A local energy with a node for a linear-plus-quadratic potential in two dimensions

(a) A particle in two dimensions has H = −∇² + V with V = 9r² − 2r (ħ²/2m = 1). E₀ < E₁ < … are its levels with angular momentum ℓ = 1. Bound the excited level E₁.
(b) As in (a), with V = 9r² − 4r.
(c) As in (a), with V = 9r² − 9r.

Bounds are rounded outwards (lower ones down, upper ones up). Gaps and percentages come from the rounded numbers as printed.

(a) Writing ψ = re^(iθ)f(r) makes f a radial function in 4 dimensions, with ∇²f = f″ + 3f′/r and weight r³.

Let ξ = P exp(−∫W dr) have one node. States that vanish at ξ's node form a subspace of codimension one, on which Barta's argument works on each side, so E₁ ≥ inf U with U = Hξ/ξ = V + div W − W² + (2WP′ − ∇²P)/P and div W = W′ + 3W/r. W is chosen to cancel the pole, and primes mean d/dr.

Take P = r − 3/4 and W = 8r/3. Then
  2WP′ − ∇²P = 16r/3 − 3/r = (16/3 + 4/r)(r − 3/4)
  V + div W − W² = 17r²/9 − 2r + 32/3
  U = 17r²/9 − 2r + 16 + 4/r
  r(U − 98/5) = 17r³/9 − 2r² − 18r/5 + 4 = (r − 6/5)²(17r/9 + 137/60) + (1/4)(r − 42/25)² + 4/625 ≥ 0
so E₁ ≥ 98/5 = 19.6.

Take P = r − 5/6 and W = 3r − 7/10. Then
  2WP′ − ∇²P = 6r − 7/5 − 3/r = (6 + 18/(5r))(r − 5/6)
  V + div W − W² = 11r/5 + 1151/100 − 21/(10r)
  U = 11r/5 + 1751/100 + 3/(2r)
  r(U − 1057/50) = 11r²/5 − 363r/100 + 3/2 = (11/5)(r − 33/40)² + 21/8000 ≥ 0
so E₁ ≥ 1057/50 = 21.14.

Upper bound. The eigenvalues of H on any two-dimensional subspace, its Ritz values, lie above E₀ and E₁ in turn. Take φ = r² e^(−5r) and the orthogonal χ = (r − 4/5)φ. Matrix elements are taken as (g, Hh) = ∫(g′h′ + Vgh). Averaging over the normalized φ², ⟨rⁿ⁺¹⟩/⟨rⁿ⟩ = (n + 8)/10, so ⟨1/r²⟩ = 50/21, ⟨1/r⟩ = 10/7, ⟨r⟩ = 4/5, ⟨r²⟩ = 18/25, ⟨r³⟩ = 18/25 and ⟨r⁴⟩ = 99/125. Then
  (φ, Hφ) = ⟨9r² − 2r + 25 − 20/r + 4/r²⟩ = 162/25 − 8/5 + 25 − 200/7 + 200/21 = 5687/525
  (φ, Hχ) = ⟨9r³ − 46r²/5 + 133r/5 − 45 + 22/r − 16/(5r²)⟩ = 162/25 − 828/125 + 532/25 − 45 + 220/7 − 160/21 = −143/2625
  (χ, Hχ) = ⟨9r⁴ − 82r³/5 + 849r²/25 − 1782r/25 + 65 − 112/(5r) + 64/(25r²)⟩ = 891/125 − 1476/125 + 15282/625 − 7128/125 + 65 − 32 + 128/21 = 24182/13125
  ‖χ‖² = ⟨r² − 8r/5 + 16/25⟩ = 18/25 − 32/25 + 16/25 = 2/25
The Ritz values solve (E − 5687/525)(E − 12091/525) = 20449/551250, so E₀ ≤ 2963/175 − √((3202/525)² + 20449/551250) < 10.83 and E₁ ≤ 2963/175 + √((3202/525)² + 20449/551250) < 23.04.

So 21.14 ≤ E₁ ≤ 23.04, a gap of 17% of the spacing E₁ − E₀ (11.4). Numerically (uncertified) E₁ ≈ 21.866. On the same scale the lower bounds 19.60 and 21.14 miss it by 20% and 6.4%, and the upper by 10%.

(b) Take P = r − 3/4 and W = 8r/3. Then
  2WP′ − ∇²P = 16r/3 − 3/r = (16/3 + 4/r)(r − 3/4)
  V + div W − W² = 17r²/9 − 4r + 32/3
  U = 17r²/9 − 4r + 16 + 4/r
  r(U − 67/4) = 17r³/9 − 4r² − 3r/4 + 4 = (r − 3/2)²(17r/9 + 5/3) + 1/4 ≥ 0
so E₁ ≥ 67/4 = 16.75.

Take P = r − 13/15 and W = 3r − 113/130. Then
  2WP′ − ∇²P = 6r − 113/65 − 3/r = (6 + 45/(13r))(r − 13/15)
  V + div W − W² = 79r/65 + 190031/16900 − 339/(130r)
  U = 79r/65 + 291431/16900 + 111/(130r)
  r(U − 77/4) = 79r²/65 − 16947r/8450 + 111/130 = (79/65)(r − 5/6)² + 509r/25350 + 23/2340 ≥ 0
so E₁ ≥ 77/4 = 19.25.

Upper bound. Take φ = r² e^(−9r/2) and the orthogonal χ = (r − 8/9)φ. Averaging over the normalized φ², ⟨rⁿ⁺¹⟩/⟨rⁿ⟩ = (n + 8)/9, so ⟨1/r²⟩ = 27/14, ⟨1/r⟩ = 9/7, ⟨r⟩ = 8/9, ⟨r²⟩ = 8/9, ⟨r³⟩ = 80/81 and ⟨r⁴⟩ = 880/729. Then
  (φ, Hφ) = ⟨9r² − 4r + 81/4 − 18/r + 4/r²⟩ = 8 − 32/9 + 81/4 − 162/7 + 54/7 = 2335/252
  (φ, Hχ) = ⟨9r³ − 12r² + 857r/36 − 81/2 + 22/r − 32/(9r²)⟩ = 80/9 − 32/3 + 1714/81 − 81/2 + 198/7 − 48/7 = 353/1134
  (χ, Hχ) = ⟨9r⁴ − 20r³ + 1241r²/36 − 5359r/81 + 65 − 224/(9r) + 256/(81r²)⟩ = 880/81 − 1600/81 + 2482/81 − 42872/729 + 65 − 32 + 128/21 = 10405/5103
  ‖χ‖² = ⟨r² − 16r/9 + 64/81⟩ = 8/9 − 128/81 + 64/81 = 8/81
The Ritz values solve (E − 2335/252)(E − 10405/504) = 124609/127008, so E₀ ≤ 1675/112 − √((5735/1008)² + 124609/127008) < 9.19 and E₁ ≤ 1675/112 + √((5735/1008)² + 124609/127008) < 20.74.

So 19.25 ≤ E₁ ≤ 20.74, a gap of 14% of the spacing E₁ − E₀ (10.9). Numerically (uncertified) E₁ ≈ 19.684. On the same scale the lower bounds 16.75 and 19.25 miss it by 27% and 4.0%, and the upper by 9.7%.

(c) Take P = r − 4/5 and W = 75r/32. Then
  2WP′ − ∇²P = 75r/16 − 3/r = (75/16 + 15/(4r))(r − 4/5)
  V + div W − W² = 3591r²/1024 − 9r + 75/8
  U = 3591r²/1024 − 9r + 225/16 + 15/(4r)
  r(U − 54/5) = 3591r³/1024 − 9r² + 261r/80 + 15/4 = (3591/1024)r(r − 8/5)² + (711/320)(r − 508/395)² + 741/9875 ≥ 0
so E₁ ≥ 54/5 = 10.8.

Upper bound. Take φ = r³ e^(−5r) and the orthogonal χ = (r − 1)φ. Averaging over the normalized φ², ⟨rⁿ⁺¹⟩/⟨rⁿ⟩ = (n + 10)/10, so ⟨1/r²⟩ = 25/18, ⟨1/r⟩ = 10/9, ⟨r⟩ = 1, ⟨r²⟩ = 11/10, ⟨r³⟩ = 33/25 and ⟨r⁴⟩ = 429/250. Then
  (φ, Hφ) = ⟨9r² − 9r + 25 − 30/r + 9/r²⟩ = 99/10 − 9 + 25 − 100/3 + 25/2 = 76/15
  (φ, Hχ) = ⟨9r³ − 18r² + 34r − 60 + 42/r − 9/r²⟩ = 297/25 − 99/5 + 34 − 60 + 140/3 − 25/2 = 37/150
  (χ, Hχ) = ⟨9r⁴ − 27r³ + 52r² − 99r + 111 − 54/r + 9/r²⟩ = 3861/250 − 891/25 + 286/5 − 99 + 111 − 60 + 25/2 = 188/125
  ‖χ‖² = ⟨r² − 2r + 1⟩ = 11/10 − 2 + 1 = 1/10
The Ritz values solve (E − 76/15)(E − 376/25) = 1369/2250, so E₀ ≤ 754/75 − √((374/75)² + 1369/2250) < 5.01 and E₁ ≤ 754/75 + √((374/75)² + 1369/2250) < 15.11.

So 10.80 ≤ E₁ ≤ 15.11, a gap of 45% of the spacing E₁ − E₀ (9.50). Numerically (uncertified) E₁ ≈ 13.994. On the same scale the lower bound misses it by 34%, and the upper by 12%.